Blume–Emery–Griffiths model on the ABC-stacked triangular lattice, with J₁, J₂, J₃, K₁, h and D

The infinite ABC-stacked triangular lattice consists of the integer points (x, y, z) with x − y ≡ z mod 3, with metric R² = x² + xy + y² + 4z². Each site has a spin S = 0 or ±1, and H = Σ J SᵢSⱼ + Σ K Sᵢ²Sⱼ² + Σ D Sᵢ² − Σ h Sᵢ, counting each pair once, with couplings labelled by symmetry class.

class | R² | example | pairs per site
1 | 3 | (0,0,0) to (1,1,0) | 3
2 | 5 | (0,0,0) to (1,0,1) | 3
3 | 8 | (0,0,0) to (0,2,1) | 3

Bound the ground-state energy per site, E₀, for (J₁, J₂, J₃, K₁, h, D) = (8, −2, −2, 1, 13, 18), (4, 1, −1, 2, 42, 8), (3, 1, −1, −2, 10, 3) and (3, 1, 1, −3, 28, 2).

With spatial averages M = ⟨S⟩, Q = ⟨S²⟩, C = ⟨SᵢSⱼ⟩ and X = ⟨Sᵢ²Sⱼ²⟩, the energy per site is E = 3J₁C₁ + 3J₂C₂ + 3J₃C₃ + 3K₁X₁ − hM + DQ. An inequality that holds in every state of a small cluster can be averaged over all the cluster's symmetry images. That makes it a linear constraint on these moments in any configuration, periodic or not. Below, a, b, c, … are the values on a cluster's sites, in order, and brackets give the classes of their pairs. Each step adds a constraint that the last optimum violates, and minimizes E again. The steps were picked from a wider search, with the final certificate known.

For (8, −2, −2, 1, 13, 18), E = −13M + 18Q + 24C₁ − 6C₂ − 6C₃ + 3X₁. Term by term, E ≥ −49 at the moments (M, Q, C₁, C₂, C₃, X₁) = (1, 0, −1, 1, 1, 0).
On the site a (0,0,0), the integer N = a has ⟨N⟩ = M and ⟨N²⟩ = Q, so N(N−1) ≥ 0 gives L₁ = −M + Q ≥ 0. It was −1 at the last optimum; now linear programming gives E ≥ −36 at (0, 0, −1, 1, 1, 0).
On (0,0,0), (1,1,0) [in class 1], (a+b)(a+b−1) ≥ 0 gives L₂ = −M + Q + C₁ ≥ 0. It was −1; now E ≥ −23 at (−1, 0, −1, 1, 1, 0).
On (0,0,0), (0,2,1) [in class 3], (a−b)(a−b−1) ≥ 0 gives L₃ = Q − C₃ ≥ 0. It was −1; now E ≥ −18 at (0, 1, −1, 1, 1, 0).
On the sites of L₂, ab + a²b² ≥ 0 in all 3² states, so L₄ = C₁ + X₁ ≥ 0. It was −1; now E ≥ −15 at (0, 1, −1, 1, 1, 1).
On the right triangle a (0,0,0), b (1,1,0), c (0,2,1) [ab in class 1; bc in 2; ac in 3], (a+b−c)(a+b−c−1) ≥ 0 gives L₅ = −M + 3Q + 2C₁ − 2C₂ − 2C₃ ≥ 0. It was −3; now E ≥ −6 at (0, 1, −1, 1, −1/2, 1).
On (2,−1,0), (0,0,0), (1,1,0) [all pairs in class 1], (a+b+c)(a+b+c−1) ≥ 0 gives L₆ = −M + Q + 2C₁ ≥ 0. It was −1; now E ≥ −1 at (1, 1, 0, 1, 0, 0).
On the sites of L₆, (a+b+c−1)(a+b+c−2) ≥ 0 gives L₇ = 2 − 9M + 3Q + 6C₁ ≥ 0. It was −4; now E ≥ −1/3 at (1/3, 1/3, 0, 1, −2/3, 0).
On the tetrahedron a (0,0,0), b (1,1,0), c (−1,2,0), d (1,0,1) [ab, ac, bc in 1; ad, bd in 2; cd in 3], N = a+b+c−d has ⟨N⟩ = 2M and ⟨N²⟩ = 4Q + 6C₁ − 4C₂ − 2C₃, so N(N−1) ≥ 0 gives L₈ = −M + 2Q + 3C₁ − 2C₂ − C₃ ≥ 0. It was −1, but (1/3, 1/3, 0, 0, 1/3, 0) still reaches −1/3.
On the tetrahedron a (2,−1,0), b (0,0,0), c (1,1,0), d (1,0,1) [ab, ac, bc in 1; ad, bd, cd in 2], N = a+b+c+d has ⟨N⟩ = 4M and ⟨N²⟩ = 4Q + 6C₁ + 6C₂, so (N−1)(N−2) ≥ 0 gives L₉ = 1 − 6M + 2Q + 3C₁ + 3C₂ ≥ 0. It was −1/3; now E ≥ −1/4 at (1/4, 1/4, 0, 0, 1/4, 0).
The certificate is E + 1/4 = (49/16)L₁ + (21/8)L₃ + 3L₄ + (81/16)L₆ + (27/8)L₈ + (1/4)L₉, in which no term is negative. From above, a search of periodic cells suggests S = +1 at (0,0,0); otherwise S = 0, with periods (2,0,−1), (2,−2,1), (0,2,1) (4-site cell). Per cell SᵢSⱼ sums to 0 over 12, 0 over 12 and 3 over 12 pairs, which matches the optimum, so E₀ = −1/4.
Relative to the ordering energy (a uniformly random configuration’s energy minus this one’s), 40/3 + 1/4 = 163/12, the gap went 359%, 263%, 167%, 131%, 109%, 42%, 5.5%, 0.61%, 0.61%, 0, and dropping one constraint reopens it to 15% (L₆), 0.61% (L₈) or 0.61% (L₉). Dropping just L₁, L₃ or L₄ costs nothing. For general couplings the multipliers are (45J₃ + 24K₁ + h + 15D − 24J₁ − 12J₂)/16 on L₁, (12J₂ − 15J₃ − 3h + 3D)/8 on L₃, 3K₁ on L₄, (24J₁ + 36J₂ + 45J₃ − 24K₁ − 15h + 15D)/16 on L₆, (3h − 12J₂ − 9J₃ − 3D)/8 on L₈ and (h − 3J₃ − D)/4 on L₉. Varying h alone, the proof holds for 12 ≤ h ≤ 92/5. Below 12 the structure is beaten by S = 0 everywhere, with moments (0, 0, 0, 0, 0, 0).

For (4, 1, −1, 2, 42, 8), E = −42M + 8Q + 12C₁ + 3C₂ − 3C₃ + 6X₁. With L₁ to L₉, E ≥ −28 at (1, 1, 2/3, 1/3, 1, 0).
On the sites of L₂, (a+b−1)(a+b−2) ≥ 0 gives L₁₀ = 1 − 3M + Q + C₁ ≥ 0. It was −1/3; now E ≥ −25 at (1, 1, 1, 0, 1, 0).
On (0,0,0), (1,0,1) [in class 2], (a+b−1)(a+b−2) ≥ 0 gives L₁₁ = 1 − 3M + Q + C₂ ≥ 0. It was −1; now E ≥ −68/3 at (7/9, 1, 1/3, 1/3, 1, 0).
On the sites of L₂, −a² − b² + a²b² ≥ −1 in all 3² states, so L₁₂ = 1 − 2Q + X₁ ≥ 0. It was −1; now E ≥ −53/3 at (2/3, 2/3, 1/3, 1/3, 2/3, 1/3).
On the sites of L₉, N = a+b+c+d has ⟨N⟩ = 4M and ⟨N²⟩ = 4Q + 6C₁ + 6C₂, so (N−2)(N−3) ≥ 0 gives L₁₃ = 3 − 10M + 2Q + 3C₁ + 3C₂ ≥ 0. It was −1/3; now E ≥ −69/4 at (3/4, 3/4, 1/2, 1/2, 3/4, 1/2).
The certificate is E + 69/4 = (11/2)L₁ + (3/2)L₅ + (21/4)L₁₀ + (9/4)L₁₁ + 6L₁₂ + (5/4)L₁₃. Take S = 0 at (0,0,0); otherwise S = +1, with periods (2,0,−1), (2,−2,1), (0,2,1) (4-site cell). Per cell SᵢSⱼ sums to 6 over 12, 6 over 12 and 9 over 12 pairs, which matches the optimum, so E₀ = −69/4.
Relative to the ordering energy, 8 + 69/4 = 101/4, the gap went 43%, 31%, 21%, 1.7%, 0, and dropping one constraint reopens it to 2.7% (L₁), 0.33% (L₅), 6.9% (L₁₀), 20% (L₁₂) or 1.7% (L₁₃). Dropping just L₁₁ costs nothing. For general couplings the multipliers are (6J₁ + 6J₂ + 15J₃ + 24K₁ − 2h + 4D)/2 on L₁, −3J₃/2 on L₅, (3J₃ + 3h − 6J₁ − 18J₂ − 18K₁ − 3D)/4 on L₁₀, (3h − 18J₁ − 6J₂ − 21J₃ − 18K₁ − 3D)/4 on L₁₁, 3K₁ on L₁₂ and (6J₁ + 6J₂ + 3J₃ + 6K₁ − h + D)/4 on L₁₃. Varying h alone, the proof holds for 39 ≤ h ≤ 47. Above 47 the structure is beaten by S = +1 everywhere, with moments (1, 1, 1, 1, 1, 1).

For (3, 1, −1, −2, 10, 3), E = −10M + 3Q + 9C₁ + 3C₂ − 3C₃ − 6X₁. With L₁ to L₁₃, E ≥ −61/5 at (1/5, 1, −2/5, −1/5, 1, 1).
On the tetrahedron a (2,−1,0), b (0,0,0), c (1,1,0), d (1,0,1), add these lines, whose means follow the arrows:
  −3(a + b + c + d) → −12M
  2(a² + b² + c²) → 6Q
  3(ab + ac + bc) → 9C₁
  3(ad + bd + cd) → 9C₂
  −(a²b² + a²c² + b²c²) → −3X₁
Over 3⁴ states the least sum is −3, so L₁₄ = 1 − 4M + 2Q + 3C₁ + 3C₂ − X₁ ≥ 0. It was −3/5; now E ≥ −266/23 at (11/23, 1, −8/69, 2/23, 1, 1).
On the sites of L₂, −a − b + a² + b² + ab − a²b² ≥ 0 in all 3² states, so L₁₅ = −2M + 2Q + C₁ − X₁ ≥ 0. It was −5/69; now E ≥ −218/19 at (8/19, 1, −3/19, 1/19, 1, 1).
On the sites of L₅, a² + b² + ab − ac − bc − a²b² ≥ 0 in all 3³ states, so L₁₆ = 2Q + C₁ − C₂ − C₃ − X₁ ≥ 0. It was −4/19; now E ≥ −11 at (1/2, 1, 0, 0, 1, 1).
The certificate is E + 11 = L₉ + L₁₄ + 3L₁₆ + 7(1 − Q) + 2(1 − X₁). Take S = −1 at (0,0,0); otherwise S = +1, with periods (2,0,−1), (2,−2,1), (0,2,1) (4-site cell). Per cell SᵢSⱼ sums to 0 over 12, 0 over 12 and 12 over 12 pairs, which matches the optimum, so E₀ = −11.
Relative to the ordering energy, −2/3 + 11 = 31/3, the gap went 12%, 5.5%, 4.6%, 0, and dropping one constraint reopens it to 9.7% (L₁₄) or 4.6% (L₁₆). Dropping just L₉ costs nothing. The simpler choice of S = −1 where y ≡ 0 mod 2; otherwise S = +1 (2-site cell) has moments (0, 1, −1/3, −1/3, 1, 1), so the certificate's nonzero term is L₉ = 1, and it lies 1 above the lower bound.

For (3, 1, 1, −3, 28, 2), E = −28M + 2Q + 9C₁ + 3C₂ + 3C₃ − 9X₁. With L₁ to L₁₆, E ≥ −26 at (1, 1, 1, 1, −1, 1).
On the sites of L₃, (a+b)(a+b−1) ≥ 0 gives L₁₇ = −M + Q + C₃ ≥ 0. It was −1; now E ≥ −117/5 at (4/5, 1, 3/5, 2/5, −1/5, 1).
On the sites of L₃, −a − b + ab ≥ −1 in all 3² states, so L₁₈ = 1 − 2M + C₃ ≥ 0. It was −4/5; now E ≥ −21 at (4/5, 1, 3/5, 2/5, 3/5, 1).
On the sites of L₁₁, −a − b + ab ≥ −1 in all 3² states, so L₁₉ = 1 − 2M + C₂ ≥ 0. It was −1/5, but (1/2, 1, 0, 0, 0, 1) still reaches −21.
On the octahedron a (0,0,0), b (1,1,0), c (−1,2,0), d (1,0,1), e (−1,1,1), f (0,2,1) [ab, ac, bc, de, df, ef in 1; ad, ae, bd, bf, ce, cf in 2; af, be, cd in 3], N = a+b+c+d+e+f has ⟨N⟩ = 6M and ⟨N²⟩ = 6Q + 12C₁ + 12C₂ + 6C₃, so (N−3)(N−4) ≥ 0 gives L₂₀ = 2 − 7M + Q + 2C₁ + 2C₂ + C₃ ≥ 0. It was −1/2; now E ≥ −62/3 at (2/3, 1, 1/3, 1/3, 1/3, 1).
The certificate is E + 62/3 = (23/3)L₁₅ + (7/3)L₁₈ + (5/3)L₁₉ + (2/3)L₂₀ + 14(1 − Q) + (4/3)(1 − X₁). Take S = −1 where 2x + z ≡ 0 mod 6; otherwise S = +1 (6-site cell). Per cell SᵢSⱼ sums to 6 over 18, 6 over 18 and 6 over 18 pairs, which matches the optimum, so E₀ = −62/3.
Relative to the ordering energy, −8/3 + 62/3 = 18, the gap went 30%, 15%, 1.9%, 1.9%, 0, and dropping one constraint reopens it to 9.0% (L₁₅), 13% (L₁₈), 1.9% (L₁₉) or 1.9% (L₂₀). As C₂ = 1/3 − (4/3)L₁₅ − (2/3)L₁₈ − (1/3)L₁₉ + (2/3)L₂₀ − 2(1 − Q) + (4/3)(1 − X₁), any configuration within ε of E₀ has 1/3 − (2/7)ε ≤ C₂ ≤ 1/3 + ε.

The searches whose results were kept took 0.8 s.